²⁸Al in the d5/2–s1/2–d3/2 shell model with a contact force, spin 1

²⁸Al is modelled as five protons and seven neutrons outside an inert ¹⁶O core, in the finite basis of the orbits 0d5/2, 1s1/2 and 0d3/2 at ε = 0, 0.9 and 5.1 MeV. They interact only through the contact force −C b³ δ(r₁ − r₂), for oscillator orbitals of length b, with C = 120 MeV for pairs of isospin 0 and 80 MeV for isospin 1. Bound E, the lowest of the 7,081 levels with spin I = 1.

Bounds are rounded outwards (lower ones down, upper ones up). Gaps come from the printed numbers, and each set of other percentages is rounded to sum to 100%, counting any unlisted rest.

Diagonal elements of the interaction V, in MeV:
d5/2–d5/2, J = 0…5: −4.00, −3.26, −0.91, −1.83, −0.38, −2.86
d5/2–s1/2, J = 2, 3: −0.95, −2.38 (T = 0) and −0.95, 0 (T = 1)
d5/2–d3/2, J = 1…4: −7.20, −2.86, −1.49, −2.86 (T = 0) and 0, −0.46, 0, −1.52 (T = 1)
s1/2–s1/2, J = 0, 1: −3.25, −4.88
s1/2–d3/2, J = 1, 2: −2.38, −1.43 (T = 0) and 0, −0.63 (T = 1)
d3/2–d3/2, J = 0…3: −2.67, −2.40, −0.53, −2.40
Between J = 0 pairs in d5/2, s1/2, d3/2, V ≈ [−4.00, −1.37, −3.27; −1.37, −3.25, −1.12; −3.27, −1.12, −2.67].

Average over all determinants of protons (d5/2)⁵, neutrons (d5/2)⁶ (s1/2)¹. Pair counts times means of the unrounded V, isospin 0 then 1, are 17.5·(−2.5715) + 37.5·(−0.8000) for d5/2–d5/2 and 2.5·(−1.7858) + 8.5·(−0.3968) for d5/2–s1/2. With Σε = 0.9, this centroid, taken without regard to spin, is −81.94.

H is the sum over 66 pairs of V + (ε₁ + ε₂)/11, whose lowest eigenvalues, with their (J, T), are at least −10.801 (1, 0), −7.107 (0, 1), −4.285 (3, 0), −4.005 (2, 0) and −3.830 (1, 0). So E ≥ 66·(−10.801) ≥ −712.87. By Yang's bound one pair state holds at most 12·14/(2·24) = 7/2 pairs, so filling the multiplets gives E ≥ (21/2)·(−10.801) + (21/2)·(−7.107) + (49/2)·(−4.285) + (35/2)·(−4.005) + 3·(−3.830) ≥ −374.60.

Minimizing ⟨H⟩ over two-body density matrices that obey necessary conditions gives a lower bound. Coupled to good angular momentum, the matrix has 63 entries, with ⟨I²⟩ = 2 (which fixes the spin only on average) and ⟨T²⟩ ≥ 2. D, Q and G require ⟨O†O⟩ ≥ 0 for O = aa, a†a† and a†a, and T1 and T2 require ⟨O†O + OO†⟩ ≥ 0 for a†a†a† and a†a†a, in blocks labelled by the rank and isospin of O. Where a row's optimum clearly violates a block not yet imposed, one is named. The last row gives up isospin averaging, to fix exactly Z = 5 valence protons.
conditions | blocks, largest size | E ≥ | gap | violated eigenvalue | time
D | 10, 5 | −359.58 | 1664% | G(2, 0): −3.6 | 20 ms
DQ | 20, 5 | −353.30 | 1624% | G(1, 0): −3.1 | 30 ms
DG | 22, 8 | −120.84 | 147% | Q(3, 0): −0.073 | 40 ms
DQG | 32, 8 | −120.28 | 144% | T2(3/2, 1/2): −0.26 | 50 ms
+T1 | 45, 22 | −115.45 | 113% | T2(5/2, 1/2): −0.13 | 0.1 s
+T2 | 60, 66 | −109.09 | 72% | – | 0.7 s
+sharp Z | 64, 130 | −104.93 | 46% | – | 10 s
From above, diagonalization (67,251 states, 9 s) gives −97.68. So −104.93 ≤ E ≤ −97.68 MeV, with the lower bound from the +sharp Z row, whose own certificate isn't printed. Gaps to that upper bound are shares of 15.74 MeV, the trial state's gain below the centroid.

In the trial state, the DQG certificate's squares make up its gap of 22.60 MeV (G 82%, Q 13%, D 5%). Of its 12 G blocks, these matter most. Listed, from unrounded values, are the lowest eigenvalue at the DQ optimum, the MeV lost if the block is dropped, its squares' value in the trial state, and the main transitions in its leading square.
block | eigenvalue | loss | value | transitions
(1, 0) | −3.10 | 23 | 2.15 | 47% d3/2→d5/2, 19% d3/2→d3/2, 17% s1/2→s1/2
(1, 1) | −1.33 | 17 | 6.93 | 37% d3/2→d5/2, 24% d5/2→d5/2, 21% d5/2→d3/2
(2, 1) | −1.04 | 8.5 | 2.79 | 31% d3/2→d5/2, 21% d5/2→d5/2, 17% d3/2→s1/2
(3, 0) | −1.51 | 8.4 | 1.86 | 35% d5/2→d5/2, 33% d3/2→d5/2, 16% d3/2→d3/2
(2, 0) | −2.99 | 3.3 | 1.14 | 30% s1/2→d5/2, 29% d5/2→s1/2, 26% d3/2→s1/2
(0, 1) | −1.50 | 2.1 | 0.75 | 78% s1/2→s1/2, 13% d5/2→d5/2, 9% d3/2→d3/2
(3, 1) | −0.66 | 1.9 | 2.72 | 32% d5/2→d5/2, 22% s1/2→d5/2, 21% d5/2→s1/2
(4, 1) | −0.64 | 0.067 | 0.26 | 71% d3/2→d5/2, 17% d5/2→d5/2, 12% d5/2→d3/2

The orbits' occupations (uncertified), and the number of pairs in the fullest J = 0 isotriplet:
optimum | d5/2 | s1/2 | d3/2 | pairs
DQ | 6.00 | 2.00 | 4.00 | 13.40
DQG | 6.47 | 2.14 | 3.39 | 2.10
+T1 | 6.90 | 2.32 | 2.78 | 1.79
+T2 | 7.54 | 2.42 | 2.04 | 2.14
diagonalization | 7.34 | 2.70 | 1.96 | 2.01

With ⟨H⟩ ≤ −97.67 (just above the upper bound) added, the last rung proves that the lowest state has, on average, 4.67 to 10.30 nucleons in d5/2, 0.01 to 4.00 in s1/2 and 0.26 to 4.75 in d3/2. So d5/2 holds at least 0.70 fewer than the 11 of simple filling.